Temple's inequality for the transverse-field Ising model on two triangles that share a side

The bonds ⟨ij⟩ are 1–2, 1–3, 2–3, 2–4, 3–4. With Pauli matrices, H = Σ J ZᵢZⱼ − Σ h Xᵢ. Enclose the lowest eigenvalue E₀ for
  (a) J = 2; h = 1
  (b) J = −3 on 2–3 and −1 elsewhere; h = 1 on sites 1, 4 and 2 elsewhere

Bounds on energies and overlaps are rounded outwards (lower ones down, upper ones up). Percentages come from the rounded numbers as printed.

(a) No off-diagonal element is positive, so by Perron–Frobenius some ground state is nonnegative and has every symmetry. Up to the site permutations (1 4) and (2 3), and flipping all spins, the amplitudes (with their weights) are ψ₁ on ↑↑↑↑ (2), ψ₂ on ↓↑↑↑ (4), ψ₃ on ↑↓↑↑ (4), ψ₄ on ↓↓↑↑ (4), ψ₅ on ↓↑↑↓ (2). The weight w counts the configurations that share an amplitude. H is symmetric for the squared norm Σ wψ², and ⟨H⟩ = Σ wψ(Hψ)/Σ wψ². On the amplitudes, H acts as
  (Hψ)₁ = 10ψ₁ − 2ψ₂ − 2ψ₃
  (Hψ)₂ = −ψ₁ + 2ψ₂ − 2ψ₄ − ψ₅
  (Hψ)₃ = −ψ₁ − 2ψ₃ − 2ψ₄ − ψ₅
  (Hψ)₄ = −2ψ₂ − 2ψ₃ − 2ψ₄
  (Hψ)₅ = −2ψ₂ − 2ψ₃ − 6ψ₅

Delete row and column 5. What is left maps (1, 2, 4, 5) to (−2, −7, −19, −22), so none of its levels is below the smallest entry-by-entry ratio of the second vector to the first (Barta). By interlacing, the second level of these equations is at least β = −19/4. Then ⟨(H − E₀)(H − β)⟩ ≥ 0 gives E₀ ≥ ⟨H⟩ − σ²/(β − ⟨H⟩), for a state of variance σ² with ⟨H⟩ < β (Temple), while E₀ ≤ ⟨H⟩.

ψ = (0, 1, 1, 1, 4) has Hψ = (−4, −4, −8, −6, −28), and
  ⟨ψ|ψ⟩ = 4 + 4 + 4 + 32 = 44
  ⟨ψ|Hψ⟩ = −16 − 32 − 24 − 224 = −296
  ⟨Hψ|Hψ⟩ = 32 + 64 + 256 + 144 + 1568 = 2064
So ⟨H⟩ = −296/44 = −74/11 ≤ −6.7272 and σ² = 2064/44 − (296/44)² ≈ 1.6529. In terms of the three sums, Temple's bound is (β⟨ψ|Hψ⟩ − ⟨Hψ|Hψ⟩)/(β⟨ψ|ψ⟩ − ⟨ψ|Hψ⟩), so E₀ ≥ [−(19/4)·(−296) − 2064]/[−(19/4)·44 + 296] = −658/87 ≥ −7.5633.

ψ = (1, 3, 5, 3, 16) has Hψ = (−6, −17, −33, −22, −112), and
  ⟨ψ|ψ⟩ = 2 + 36 + 100 + 36 + 512 = 686
  ⟨ψ|Hψ⟩ = −12 − 204 − 660 − 264 − 3584 = −4724
  ⟨Hψ|Hψ⟩ = 72 + 1156 + 4356 + 1936 + 25088 = 32608
So ⟨H⟩ = −4724/686 = −2362/343 ≤ −6.8862 and σ² = 32608/686 − (4724/686)² ≈ 0.1124. Then E₀ ≥ [−(19/4)·(−4724) − 32608]/[−(19/4)·686 + 4724] ≥ −6.9390. This state's squared overlap with the ground state is at least (β − ⟨H⟩)/(β − E₀) (Eckart), and so by the lower bound at least 0.975.

Hence −6.9390 ≤ E₀ ≤ −6.8862, a gap of 6.0% of the trial energy's depth below the best unsymmetrized configuration (at −6). Numerically (uncertified) E₀ ≈ −6.8990, so the lower bound has 76% of the slack.

(b) Now
  (Hψ)₁ = −7ψ₁ − 2ψ₂ − 4ψ₃
  (Hψ)₂ = −ψ₁ − 3ψ₂ − 4ψ₄ − ψ₅
  (Hψ)₃ = −2ψ₁ + 3ψ₃ − 2ψ₄ − 2ψ₅
  (Hψ)₄ = −4ψ₂ − 2ψ₃ + 3ψ₄
  (Hψ)₅ = −2ψ₂ − 4ψ₃ + ψ₅

Delete row and column 1. What is left maps (4, 1, 2, 2) to (−22, −5, −12, −10), so β = −6.

ψ = (4, 1, 1, 1, 1) has Hψ = (−34, −12, −9, −3, −5), and
  ⟨ψ|ψ⟩ = 32 + 4 + 4 + 4 + 2 = 46
  ⟨ψ|Hψ⟩ = −272 − 48 − 36 − 12 − 10 = −378
  ⟨Hψ|Hψ⟩ = 2312 + 576 + 324 + 36 + 50 = 3298
So ⟨H⟩ = −378/46 = −189/23 ≤ −8.2173 and σ² = 3298/46 − (378/46)² ≈ 4.1701. Then E₀ ≥ [−6·(−378) − 3298]/[−6·46 + 378] = −515/51 ≥ −10.0981.

ψ = (13, 4, 3, 2, 2) has Hψ = (−111, −35, −25, −16, −18), and
  ⟨ψ|ψ⟩ = 338 + 64 + 36 + 16 + 8 = 462
  ⟨ψ|Hψ⟩ = −2886 − 560 − 300 − 128 − 72 = −3946
  ⟨Hψ|Hψ⟩ = 24642 + 4900 + 2500 + 1024 + 648 = 33714
So ⟨H⟩ = −3946/462 = −1973/231 ≤ −8.5411 and σ² = 33714/462 − (3946/462)² ≈ 0.0232. Then E₀ ≥ [−6·(−3946) − 33714]/[−6·462 + 3946] = −5019/587 ≥ −8.5503. This state's squared overlap with the ground state is at least 0.996.

Hence −8.5503 ≤ E₀ ≤ −8.5411, a gap of 0.60% of the trial energy's depth below the best unsymmetrized configuration (at −7). Numerically E₀ ≈ −8.54324, so the lower bound has 77% of the slack.